A particle in a polyiamond of 33 triangles

·· ·· ▲A ▼B ▲C ·· ▲D ·· ··
·· ▲E ▼F ▲G ▼H ▲I ▼J ▲K ▼L
▲M ▼N ▲O ▼P ▲Q ▼R ▲S ▼T ··
▼U ▲V ▼W ▲X ▼Y ▲Z ▼a ▲b ··
·· ▼c ▲d ▼e ·· ▼f ▲g ·· ··

These equilateral triangles of side 1 are joined along their common edges. Bound the lowest eigenvalue λ₁ of the continuum −∇² with hard walls. Which corners limit the accuracy?

Bounds are rounded outwards (lower ones down, upper ones up), and the tabulated levels μ are rounded down. Gaps come from the printed bounds.

The area is 33√3/4, so Faber–Krahn gives λ₁ ≥ 1.271. Along the three lattice directions, chord lengths ℓ are at most (5, 5, 4) in Q and Y; (5, 4, 4) in F, G, I, P, R and Z; (4, 4, 4) in H, S and a. Each chord costs at least π²/ℓ², |∇ψ|² is 2/3 of the three squared derivatives' sum, and no triangle, listed or not, has a smaller Σ1/ℓ² than the first, so λ₁ ≥ (2π²/3)(1/25 + 1/25 + 1/16) ≥ 0.9376.

Crouzeix–Raviart functions are linear on each triangle and match only at edge midpoints. Their lowest level μ obeys μu = 16u − 4s, where s sums u over the other edges of an edge's two triangles. By Collatz–Wielandt, the largest s/u for any positive u on the 40 inner edges bounds μ from below:

edge | u | s | s/u ≤
AB | 11 | 26 + 13 = 39 | 3.546
AF | 26 | 11 + 30 + 52 = 93 | 3.577
BC | 13 | 11 + 36 = 47 | 3.616
CH | 36 | 13 + 60 + 58 = 131 | 3.639
DJ | 21 | 48 + 29 = 77 | 3.667
EF | 30 | 26 + 31 + 52 = 109 | 3.634
EN | 31 | 30 + 27 + 54 = 111 | 3.581
FG | 52 | 26 + 30 + 60 + 74 = 190 | 3.654
GH | 60 | 36 + 52 + 74 + 58 = 220 | 3.667
GP | 74 | 52 + 60 + 75 + 84 = 271 | 3.663
HI | 58 | 36 + 60 + 48 + 68 = 212 | 3.656
IJ | 48 | 21 + 58 + 68 + 29 = 176 | 3.667
IR | 68 | 58 + 48 + 80 + 63 = 249 | 3.662
JK | 29 | 21 + 48 + 14 + 22 = 105 | 3.621
KL | 14 | 29 + 22 = 51 | 3.643
KT | 22 | 29 + 14 + 36 = 79 | 3.591
MN | 27 | 31 + 14 + 54 = 99 | 3.667
MU | 14 | 27 + 22 = 49 | 3.500
NO | 54 | 31 + 27 + 75 + 63 = 196 | 3.630
OP | 75 | 74 + 54 + 63 + 84 = 275 | 3.667
OW | 63 | 54 + 75 + 45 + 57 = 231 | 3.667
PQ | 84 | 74 + 75 + 80 + 78 = 307 | 3.655
QR | 80 | 68 + 84 + 78 + 63 = 293 | 3.663
QY | 78 | 84 + 80 + 63 + 59 = 286 | 3.667
RS | 63 | 68 + 80 + 36 + 46 = 230 | 3.651
ST | 36 | 22 + 63 + 46 = 131 | 3.639
Sa | 46 | 63 + 36 + 44 + 25 = 168 | 3.653
UV | 22 | 14 + 45 + 21 = 80 | 3.637
VW | 45 | 63 + 22 + 21 + 57 = 163 | 3.623
Vc | 21 | 22 + 45 + 10 = 77 | 3.667
WX | 57 | 63 + 45 + 63 + 37 = 208 | 3.650
XY | 63 | 78 + 57 + 37 + 59 = 231 | 3.667
Xe | 37 | 57 + 63 + 13 = 133 | 3.595
YZ | 59 | 78 + 63 + 44 + 31 = 216 | 3.662
Za | 44 | 46 + 59 + 31 + 25 = 161 | 3.660
Zf | 31 | 59 + 44 + 9 = 112 | 3.613
ab | 25 | 46 + 44 = 90 | 3.600
cd | 10 | 21 + 13 = 34 | 3.400
de | 13 | 37 + 10 = 47 | 3.616
fg | 9 | 31 | 3.445

So μ ≥ 16 − 4×11/3 = 4/3, from DJ, GH, IJ, MN, OP, OW, QY, Vc and XY. Liu's bound 1/λ₁ ≤ 1/μ + (0.1893h)² allows for what such functions miss on triangles of side h. With h = 1 it gives λ₁ ≥ 1.272. From above, take a continuous piecewise linear ψ with these values on the lattice with h = 1/2, where dots lie on the wall:

             ·   ·   ·       ·
           ·   3   4   ·   ·   ·
         ·   6   9   7   ·   2   ·   ·   ·
       ·   8  13  14  11   8   5   2   ·
     ·   8  15  18  18  14   9   4   ·
   ·   7  14  19  20  18  13   6   ·
 ·   4  11  16  18  17  13   8   ·
   ·   6  11  13  12  10   7   3   ·
     ·   5   8   7   ·   3   ·   ·   ·
       ·   3   3   ·   ·   1   ·
         ·   ·   ·       ·   ·   ·

With Σψ² = 5636 and Σψψ′ = 15154 over neighbouring pairs, λ₁ ≤ 32(16908 − 15154)/(16908 + 15154) ≤ 1.751. On finer meshes, the same two methods give:

h | edges | μ | lower | upper | gap/upper | time
1/2 | 179 | 1.5279 | 1.507 | 1.742 | 13% | 20 ms
1/4 | 754 | 1.582 | 1.576 | 1.664 | 5.3% | 30 ms
1/8 | 3092 | 1.604 | 1.602 | 1.637 | 2.1% | 80 ms
1/16 | 12520 | 1.613 | 1.612 | 1.627 | 0.92% | 1.0 s (also bounding λ₂ to λ₅)

The finest mesh also proves λ₂ ≥ ρ = 3.52. For a normalized trial state u of energy Λ < ρ and a field σ with div σ = −Λu, let η² = ∫|σ − ∇u|². Lehmann–Goerisch gives 1/λ₁ ≤ 1/Λ + ρη²/(Λ²(ρ − Λ)).

degree | triangles | η² | lower | upper Λ | gap/upper | time
2 | 132 | 0.0254 | 1.591 | 1.638 | 2.9% | 20 ms
4 | 132 | 0.0066 | 1.611 | 1.624 | 0.80% | 30 ms
2 | 248, graded | 0.0034 | 1.6162 | 1.6225 | 0.39% | 30 ms
4 | 364, graded | 3.1×10⁻⁵ | 1.619478 | 1.619536 | 0.0036% | 80 ms

At a corner of angle θ, ψ grows as r to the power 180°/θ. With degree 4 and no grading, the small triangles that touch singular corners hold these shares of η²:

corner shared by | angle | exponent | share
XYZef | 300° | 3/5 | 47.3%
CDHIJ | 300° | 3/5 | 37.2%
Zabfg | 300° | 3/5 | 10.6%
STab | 240° | 3/4 | 3.4%
DJKL | 240° | 3/4 | 1.0%
the other six together | – | – | 0.1%

The rest of the mesh holds 0.4%.